Model of an ion on its second red and first blue sidebands: which of two sectors lies lower

A doublet (σz = ±1, σ₊ = σ₋† = |↑⟩⟨↓|) couples to an untruncated oscillator a. In units of a's quantum,
H = a†a + 0.25σz + 0.6(a²σ₊ + a†²σ₋) + 1.5(a†σ₊ + aσ₋).
E₁ is the lowest energy among the states that H connects to |0,↓⟩ (no quanta), and E₂ the same for |0,↑⟩. Enclose E₂ − E₁.

Bounds are rounded outwards (lower ones down, upper ones up), and pivots are rounded down. Gaps come from the printed numbers.

First sector. a²σ₊ annihilates |0,↓⟩, and a†σ₊ and a†²σ₋ alternately generate |0,↓⟩, |1,↑⟩, |3,↓⟩, |4,↑⟩, |6,↓⟩, …. In this chain d(n) = ⟨n|H|n⟩ and β(n) = ⟨n−1|H|n⟩², counting sites from 0.
|3j,↓⟩: d(2j) = 3j − 0.25, β(2j) = 0.36(3j)(3j−1).
|3j+1,↑⟩: d(2j+1) = (3j+1) + 0.25 = 3j + 1.25, β(2j+1) = 2.25(3j+1).
Thus d = −0.25, 1.25, 2.75, 4.25, 5.75, 7.25, 8.75, 10.25, … and β = 0, 2.25, 2.16, 9, 10.8, 15.75, 25.92, 22.5, ….

Second sector. aσ₋ annihilates |0,↑⟩, and a†²σ₋ and a†σ₊ alternately generate |0,↑⟩, |2,↓⟩, |3,↑⟩, |5,↓⟩, |6,↑⟩, ….
|3j,↑⟩: d(2j) = 3j + 0.25, β(2j) = 2.25(3j).
|3j+2,↓⟩: d(2j+1) = (3j+2) − 0.25 = 3j + 1.75, β(2j+1) = 0.36(3j+2)(3j+1).
Thus d = 0.25, 1.75, 3.25, 4.75, 6.25, 7.75, 9.25, 10.75, … and β = 0, 0.72, 6.75, 7.2, 13.5, 20.16, 20.25, 39.6, ….

In the first sector, ψ = (50, −46, 39, −34, 25, −19, 13, −9, 6, −3, 2, −1) has Σψ² = 8579 and Σdψ² = −625 + 2645 + 4182.75 + 4913 + 3593.75 + 2617.25 + 1478.75 + 830.25 + 423 + 119.25 + 59 + 16.25 = 20253.25, and the links subtract 2(Σ|ψ(n−1)ψ(n)|√β(n)) ≥ 34178.7, so ⟨H⟩ ≤ (20253.25 − 34178.7)/8579 ≤ −1.623. For any weight q > 0, a link can lower the energy by at most qψ(n)² + (β/q)ψ(n−1)², by a completed square. So H ≥ diag R, with R(n) = d(n) − q(n) − β(n+1)/q(n+1) and q(0) = 0. In the second sector, q(2j) = 0.5(3j) and q(2j+1) = 0.75(3j+2) give
R(2j) = 3j + 0.25 − 0.5(3j) − 0.48(3j+1) = 0.06j − 0.23,
R(2j+1) = 3j + 1.75 − 0.75(3j+2) − 4.5 = 0.75j − 4.25.
Beyond site 11, R(n) ≥ R(12) = 0.13 ≥ x = −1.47, so there the pivots of H − x, eliminated inwards by p(n) = d(n) − x − β(n+1)/p(n+1), are at least q(n). From q(12) = 9, rounding down:
p(11): 18.22 − 40.5/9 → 13.72
p(10): 16.72 − 97.92/13.72 → 9.582
p(9): 15.22 − 33.75/9.582 → 11.697
p(8): 13.72 − 65.52/11.697 → 8.118
p(7): 12.22 − 27/8.118 → 8.894
p(6): 10.72 − 39.6/8.894 → 6.267
p(5): 9.22 − 20.25/6.267 → 5.988
p(4): 7.72 − 20.16/5.988 → 4.353
p(3): 6.22 − 13.5/4.353 → 3.118
p(2): 4.72 − 7.2/3.118 → 2.41
p(1): 3.22 − 6.75/2.41 → 0.419
p(0): 1.72 − 0.72/0.419 → 0.001
All are positive, so E₂ ≥ −1.47 > −1.623 ≥ E₁.

Conversely, for E₂, ψ = (23, −46, 50, −43, 36, −27, 19, −13, 8, −6, 3, −2) has Σψ² = 9662 and Σdψ² = 132.25 + 3703 + 8125 + 8782.75 + 8100 + 5649.75 + 3339.25 + 1816.75 + 784 + 495 + 137.25 + 67 = 41132, and the links subtract 2(Σ|ψ(n−1)ψ(n)|√β(n)) ≥ 55300.1, so ⟨H⟩ ≤ (41132 − 55300.1)/9662 ≤ −1.466. For E₁, q(2j) = 0.64(3j) and q(2j+1) = 0.4(3j+1) give
R(2j) = 3j − 0.25 − 0.64(3j) − 5.625 = 1.08j − 5.875,
R(2j+1) = 3j + 1.25 − 0.4(3j+1) − 0.5625(3j+2) = 0.1125j − 0.275.
Beyond site 11, R(n) ≥ R(13) = 0.4 ≥ x = −1.627, and from q(12) = 11.52:
p(11): 17.877 − 110.16/11.52 → 8.314
p(10): 16.377 − 36/8.314 → 12.046
p(9): 14.877 − 75.6/12.046 → 8.601
p(8): 13.377 − 29.25/8.601 → 9.976
p(7): 11.877 − 47.52/9.976 → 7.113
p(6): 10.377 − 22.5/7.113 → 7.213
p(5): 8.877 − 25.92/7.213 → 5.283
p(4): 7.377 − 15.75/5.283 → 4.395
p(3): 5.877 − 10.8/4.395 → 3.419
p(2): 4.377 − 9/3.419 → 1.744
p(1): 2.877 − 2.16/1.744 → 1.638
p(0): 1.377 − 2.25/1.638 → 0.003
Hence 0.153 ≤ E₂ − E₁ ≤ −1.466 + 1.627 = 0.161.

With more digits, and the two gaps' sum relative to the splitting of about 0.156:
last site kept | E₁ | E₂ | both gaps/splitting | decided | time
1 | [−4.80, −1.17] | [−3.50, −0.13] | 45 | no | 5 ms
4 | [−2.64, −1.51] | [−2.75, −1.21] | 17 | no | 7 ms
7 | [−1.648, −1.606] | [−1.502, −1.433] | 0.71 | yes | 6 ms
11 | [−1.6256, −1.6241] | [−1.4695, −1.4675] | 0.022 | yes | 6 ms
16 | [−1.6247822, −1.6247778] | [−1.468707, −1.468695] | 1.1e-4 | yes | 8 ms
So 0.156070 ≤ E₂ − E₁ ≤ 0.156088 from the last row, against 0.5 without the coupling. The last row's upper states have ⟨a†a⟩ ≈ 2.41 and ⟨σz⟩ ≈ −0.135, against ⟨a†a⟩ ≈ 4.30 and ⟨σz⟩ ≈ −0.017 (uncertified).

With the couplings scaled by λ:
λ | E₂ − E₁
0.25 | [0.558, 0.559]
0.5 | [0.669, 0.670]
0.75 | [0.586, 0.587]
1 | [0.156, 0.157]
1.25 | [0.0000612, 0.0000613]